Forces and potentials from energy bounds for ¹Σ⁺, ³Σ⁺ and ³Π in NHe⁷⁺ at R = 0.4 bohr

Two electrons move in the continuum around fixed nuclei: N and He are a distance R apart, where R = 0.4. In atomic units Ĥ = h₁ + h₂ + 1/r₁₂, with h = −∇²/2 − 7/r_N − 2/r_He. Energies omit the nuclear repulsion, 14/0.4 = 35. The point group is C∞v, of whose rotations about the z axis only multiples of 45° are used to sort the states. In each of the sectors ¹Σ⁺ (totally symmetric), ³Σ⁺ and ³Π (transforming like x), the levels are E₀ ≤ E₁ ≤ …, with each multiplet counted once. What does an enclosure of E₀ prove about the exact state?

Bounds are rounded outwards (lower ones and ρ down, upper ones up), and the factor 2λ + 2c − s is rounded up. Relative widths come from the printed numbers.

Certified lower bounds on the levels of h include −29.577 (1σ), −11.439 (2σ), −9.254 (1π), −8.463 (3σ), −4.802 (4σ), −4.547 (2π) and −4.242 (3π). Their sums bound the levels of Ĥ, as the repulsion is positive. Bazley's projection, 1/r₁₂ ≥ (Q r₁₂ Q)⁻¹ with Q spanned by the pairs of 27 orbitals, restores part of it:

sector | some low configurations without repulsion | Bazley's E₀ ≥ | Bazley's E₁ ≥
¹Σ⁺ | (1σ)² −59.154, 1σ 2σ −41.016, 1σ 3σ −38.040 | −55.203 | −38.821
³Σ⁺ | 1σ 2σ −41.016, 1σ 3σ −38.040, 1σ 4σ −34.379 | −39.201 | −36.615
³Π | 1σ 1π −38.831, 1σ 2π −34.124, 1σ 3π −33.819 | −37.139 | −33.199

A normalized ψ of K correlated Gaussians has λ = ⟨Ĥ⟩ and r = (Ĥ − λ)ψ. Even with half its kinetic energy, h is certified to stay above −55. So with T the electrons' kinetic energy and any s > 0, Ĥ + c ≥ (T + s)/2 for c = 110 + s/2. Given ρ ≤ E₁ and μ ≥ ⟨r|(Ĥ + c)⁻¹|r⟩, the weighted Temple inequality bounds λ − E₀ by ε = μ(ρ + c)/(ρ − λ). Where Bazley's bound on E₀ is closer, ε is the distance to that. The part χ of ψ orthogonal to the exact state lies above ρ and has ⟨χ|Ĥ − E₀|χ⟩ ≤ ε, so ‖χ‖² ≤ b = ε/(ρ − λ) and ⟨χ|T|χ⟩ ≤ τ = 2ε + (2λ + 2c − s)b. By hydrogen's inequality ⟨χ|1/r|χ⟩ ≤ ‖χ‖‖∇χ‖, its 1/r₁₂ is at most √(bτ), and its Σ1/r over both electrons twice that. For an operator A ≥ 0, √⟨A⟩ obeys the triangle inequality, so the exact mean lies between the two values (√⟨ψ|A|ψ⟩ ± √⟨χ|A|χ⟩)², once the larger is divided by 1 − b. Each step is rounded outwards, with μ covering the rounding of λ, and each ± has one more unit in its last digit for the rounding of the root before it.

¹Σ⁺ has ρ = −38.83, s = 20 and c = 120. Some smaller bases give:

K | λ | μ | ε | b | τ | √(T in ψ) ± √τ | exact T
16 | −54.913 | 0.0249 | 0.126 | 0.00784 | 1.12 | 6.72 ± 1.07 | [31, 62]
32 | −54.92135 | 0.00191 | 0.00964 | 0.000600 | 0.0854 | 6.717 ± 0.294 | [41.2, 49.2]
64 | −54.922029 | 0.000136 | 0.000686 | 4.27×10⁻⁵ | 0.00608 | 6.7174 ± 0.0781 | [44.0, 46.2]

At K = 128 (10 s), λ = −54.9220743 and μ = 1.14×10⁻⁵. Rounding up, ε = 0.0000576, b = 0.0000576/16.0920743 = 3.58×10⁻⁶, τ = 2·0.0000576 + 110.16·3.58×10⁻⁶ = 0.000510 and √(bτ) = 4.28×10⁻⁵.

A | mean in ψ | its root ± √(bound in χ) | exact mean | relative width
T | 45.12355 | 6.7174 ± 0.0227 | [44.81, 45.43] | 1.4%
1/r₁₂ | 4.079150 | 2.01969 ± 0.00656 | [4.052, 4.106] | 1.3%
Σ1/r_N | 13.370228 | 3.65653 ± 0.00927 | [13.30, 13.44] | 1.0%
Σ1/r_He | 5.266590 | 2.29491 ± 0.00927 | [5.224, 5.310] | 1.6%

³Σ⁺ has ρ = −36.62, s = 20 and c = 120. Some smaller bases give:

K | λ | μ | ε | b | τ | √(T in ψ) ± √τ | exact T
32 | −39.172 | 0.0130 | 0.029 | 0.0114 | 1.68 | 5.90 ± 1.31 | [21, 53]
64 | −39.1776 | 0.00125 | 0.0234 | 0.00915 | 1.35 | 5.90 ± 1.18 | [22, 51]
128 | −39.17803 | 0.000119 | 0.00388 | 0.00152 | 0.224 | 5.896 ± 0.475 | [29, 41]

At K = 256 (33 s), λ = −39.178072 and μ = 2.30×10⁻⁵. Rounding up, ε = 0.000750, b = 0.000750/2.558072 = 0.000294, τ = 2·0.000750 + 141.65·0.000294 = 0.0432 and √(bτ) = 0.00357.

A | mean in ψ | its root ± √(bound in χ) | exact mean | relative width
T | 34.7686 | 5.896 ± 0.209 | [32.3, 37.3] | 14%
1/r₁₂ | 1.78607 | 1.3364 ± 0.0599 | [1.62, 1.96] | 19%
Σ1/r_N | 9.18987 | 3.0315 ± 0.0846 | [8.6, 9.8] | 13%
Σ1/r_He | 5.70182 | 2.3878 ± 0.0846 | [5.30, 6.12] | 14%

³Π has ρ = −33.2, s = 20 and c = 120 (its Gaussians also reach ³Φ, which Bazley's bound puts above −33.077). Some smaller bases give:

K | λ | μ | ε | b | τ | √(T in ψ) ± √τ | exact T
32 | −37.1188 | 0.00265 | 0.0202 | 0.00516 | 0.793 | 5.585 ± 0.892 | [22, 43]
64 | −37.11969 | 0.000424 | 0.00939 | 0.00240 | 0.369 | 5.585 ± 0.609 | [24, 39]
128 | −37.11983 | 9.11×10⁻⁵ | 0.00202 | 0.000516 | 0.0793 | 5.585 ± 0.283 | [28.1, 34.5]

At K = 256 (52 s), λ = −37.119861 and μ = 2.31×10⁻⁵. Rounding up, ε = 0.000512, b = 0.000512/3.919861 = 0.000131, τ = 2·0.000512 + 145.77·0.000131 = 0.0202 and √(bτ) = 0.00163.

A | mean in ψ | its root ± √(bound in χ) | exact mean | relative width
T | 31.1919 | 5.585 ± 0.144 | [29.6, 32.9] | 11%
1/r₁₂ | 1.64887 | 1.2841 ± 0.0405 | [1.54, 1.76] | 13%
Σ1/r_N | 8.78755 | 2.9644 ± 0.0572 | [8.45, 9.14] | 7.9%
Σ1/r_He | 4.22387 | 2.0552 ± 0.0572 | [3.99, 4.47] | 11%

The total energy E is E₀ ∈ [λ − ε, λ] plus the centres' own 35. The virial theorem gives the force on a uniform stretch, −R dE/dR = E + ⟨T⟩:

state | E | E + ⟨T⟩ | dE/dR | the frame tends to
¹Σ⁺ | [−19.9222, −19.9220] | [24.8878, 25.5080] | [−63.8, −62.2] | expand
³Σ⁺ | [−4.1789, −4.1780] | [28.1211, 33.1220] | [−83, −70] | expand
³Π | [−2.1204, −2.1198] | [27.4796, 30.7802] | [−77.0, −68.6] | expand

The exact means are ordered (with overlapping ones in braces) as follows.
T: {³Π, ³Σ⁺} < ¹Σ⁺
1/r₁₂: {³Π, ³Σ⁺} < ¹Σ⁺
Σ1/r_N: {³Π, ³Σ⁺} < ¹Σ⁺
Σ1/r_He: ³Π < {¹Σ⁺, ³Σ⁺}